Ground-space overlaps and the gap of a 4-state chain with a matrix-product ground state

On an infinite chain with the states |0⟩, |1⟩, |2⟩, |3⟩, Ω has amplitudes ⋯A(s₁)A(s₂)⋯, where
A(0) = [[1,0], [1,0]]
A(1) = [[0,0], [2,1]]
A(2) = [[0,1], [2,1]]
A(3) = [[0,0], [1,1]]
In H = Σhᵢ, each h projects 2 adjacent sites on the kernel of their density matrix in Ω. Bound the bulk gap Δ.

All bounds are rounded outwards (lower ones down, upper ones up). Percentages come from the printed bounds.

The entries of A(s₁)A(s₂) give the 2-site states that occur in Ω:
(1,1): |00⟩ + |20⟩ + 2|21⟩ + 2|22⟩ + |23⟩
(1,2): |02⟩ + |21⟩ + |22⟩ + |23⟩
(2,1): |00⟩ + 3|10⟩ + 2|11⟩ + 2|12⟩ + |13⟩ + 3|20⟩ + 2|21⟩ + 2|22⟩ + |23⟩ + 2|30⟩ + 2|31⟩ + 2|32⟩ + |33⟩
(2,2): |02⟩ + |11⟩ + 3|12⟩ + |13⟩ + |21⟩ + 3|22⟩ + |23⟩ + |31⟩ + 2|32⟩ + |33⟩
They span 4 of 16 dimensions. Products of length 1 span all 2×2 matrices and 2 sites have exactly 4 zero-energy states. So on any longer stretch those differ only by their end indices, and Ω is the infinite chain's only one.

Lower bounds. Let εₘ be the least nonzero level of m consecutive terms with open ends. Terms more than 1 apart commute, so their products are ≥ 0, and ‖h‖ ≤ 1. Squaring the block and adding its translates, as Knabe did, then gives Δ ≥ (mεₘ − 1)/(m − 1), which no length below makes positive. Gosset and Mozgunov's weights j(m + 1 − j) on the terms give (25/21)(ε₄ − 1/5) at m = 4. A semidefinite program also finds a γ for which H² − γH splits into positive m-term pieces and positive distant products, so Δ ≥ γ.
m | largest matrix | εₘ ≥ | Gosset–Mozgunov | unknowns in the program | γ | seconds
2 | 64 | 0.2516 | none | 57 | fails (≈ −0.16) | 0.06
3 | 256 | 0.2392 | none | 1830 | 0.2534 | 5
4 | 1024 | 0.2403 | 0.0479 | – | not run | 1

The transfer map E(X) = ΣA(s)XA(s)ᵀ is [[1,0,0,1], [1,0,2,1], [1,2,0,1], [10,5,5,3]] on X₁₁,X₁₂,X₂₁,X₂₂. From (x + 2)²(x − 1)(x − 7) = 0 its top eigenvalue is λ = 7, with left eigenvector L = [[2,1], [1,1]] and right R = [[5,7], [7,30]]. The next in modulus is −2, so the correlation length is 0.798.

Inner products of n-site ground states are entries of Eⁿ:
E²: [[11,5,5,4], [13,9,5,6], [13,5,9,6], [50,25,25,29]]
E³: [[61,30,30,33], [87,40,48,45], [87,48,40,45], [390,195,195,187]]
E⁴: [[451,225,225,220], [625,321,305,310], [625,305,321,310], [2650,1325,1325,1341]]
E⁵: [[3101,1550,1550,1561], [4351,2160,2192,2181], [4351,2192,2160,2181], [18710,9355,9355,9323]]
They fix δ = ‖G_XY G_YZ − G_XYZ‖, where G projects on the zero-energy states of adjacent stretches X, Y, Z. Following Fannes, Nachtergaele and Werner, cover the chain by blocks XY of m terms, s = |X| = |Z| sites apart. Each is at least εₘ(1 − G), and those projectors add up to an operator with gap at least 1 − 2δ. Averaging over the s placements gives Δ ≥ (s/m)εₘ(1 − 2δ):
2+1+2 sites: δ ≤ 0.502, no bound
2+2+2 sites: δ ≤ 0.11, Δ ≥ (2/3)·0.2392·0.78 ≥ 0.124
3+2+3 sites: δ ≤ 0.0968, Δ ≥ (3/4)·0.2403·0.8064 ≥ 0.145
Nachtergaele's martingale method instead sorts an excitation by the leftmost site Z at which it leaves the ground space. If YZ has n sites and m terms, X is infinite and δ√n < 1, then Δ ≥ εₘ(1 − δ√n)²/m:
∞+2+1 sites: δ ≤ 0.156, δ√3 ≤ 0.271, Δ ≥ 0.2516·0.729²/2 ≥ 0.0668
∞+3+1 sites: δ ≤ 0.0549, δ√4 ≤ 0.11, Δ ≥ 0.2392·0.89²/3 ≥ 0.0631
∞+4+1 sites: δ ≤ 0.0144, δ√5 ≤ 0.033, Δ ≥ 0.2403·0.967²/4 ≥ 0.0561

One site has density matrix [[25,34,55,24], [34,78,122,61], [55,122,226,98], [24,61,98,49]]/378. A single mode Σₓe^(ikx)(Oₓ − ⟨O⟩)Ω is orthogonal to Ω, so Δ is at most its energy f/S, where f and S are the Fourier sums over all x of ⟨O₀†HOₓ⟩ and of the connected Cₓ = ⟨O₀†Oₓ⟩. Cₓ and S come from unrounded values. The 9 best distinct bounds from the |s⟩⟨t|, with k the best multiple of π/2 or π/3 for each O:
O | ⟨O⟩ | C₀, C₁, C₂ | f | k | S | Δ ≤
|0⟩⟨0| | 25/378 | 0.0618, 0.00507, −0.00167 | 0.05279 + 0.02201 cos k | π | 0.04700 | 0.655
|0⟩⟨1| | 17/189 | 0.198, −0.00809, 0.00109 | 0.2071 + 0.02161 cos k | π | 961/4410 | 0.852
|0⟩⟨2| | 55/378 | 0.577, 0.00264, −0.000331 | 0.5813 + 0.1645 cos k | π | 0.5704 | 0.731
|0⟩⟨3| | 4/63 | 997/7938, −16/3969, 32/27783 | 0.1375 + 0.01444 cos k | π | 0.1369 | 0.899
|1⟩⟨1| | 13/63 | 650/3969, −52/3969, 0.00374 | 0.229 + 0.0257 cos k | π | 442/2205 | 1.02
|2⟩⟨0| | 55/378 | 0.0450, 0.00264, −0.000331 | 0.04649 + 0.01792 cos k | π | 0.03861 | 0.740
|2⟩⟨1| | 61/189 | 0.102, 0.0213, −0.00353 | 0.08744 + 0.04455 cos k | 2π/3 | 0.08733 | 0.747
|2⟩⟨2| | 113/189 | 0.240, −0.0317, 0.0134 | 0.1972 + 0.02000 cos k | π | 0.3399 | 0.522
|2⟩⟨3| | 7/27 | 91/1458, 5/729, 0.000272 | 0.04787 + 0.01940 cos k | π | 46/945 | 0.585
Optimizing a plane wave of one tensor that replaces the A's on 1, 2, 3, 4 sites (12, 48, 192, 768 parameters, 5 s) gives Δ ≤ 0.309, 0.2626, 0.2617, 0.2617 at k = π.

So 0.2534 ≤ Δ ≤ 0.2617, a width of 3.2% of the upper bound. Overlapping blocks reach 55% of the upper bound, and the martingale method 26%.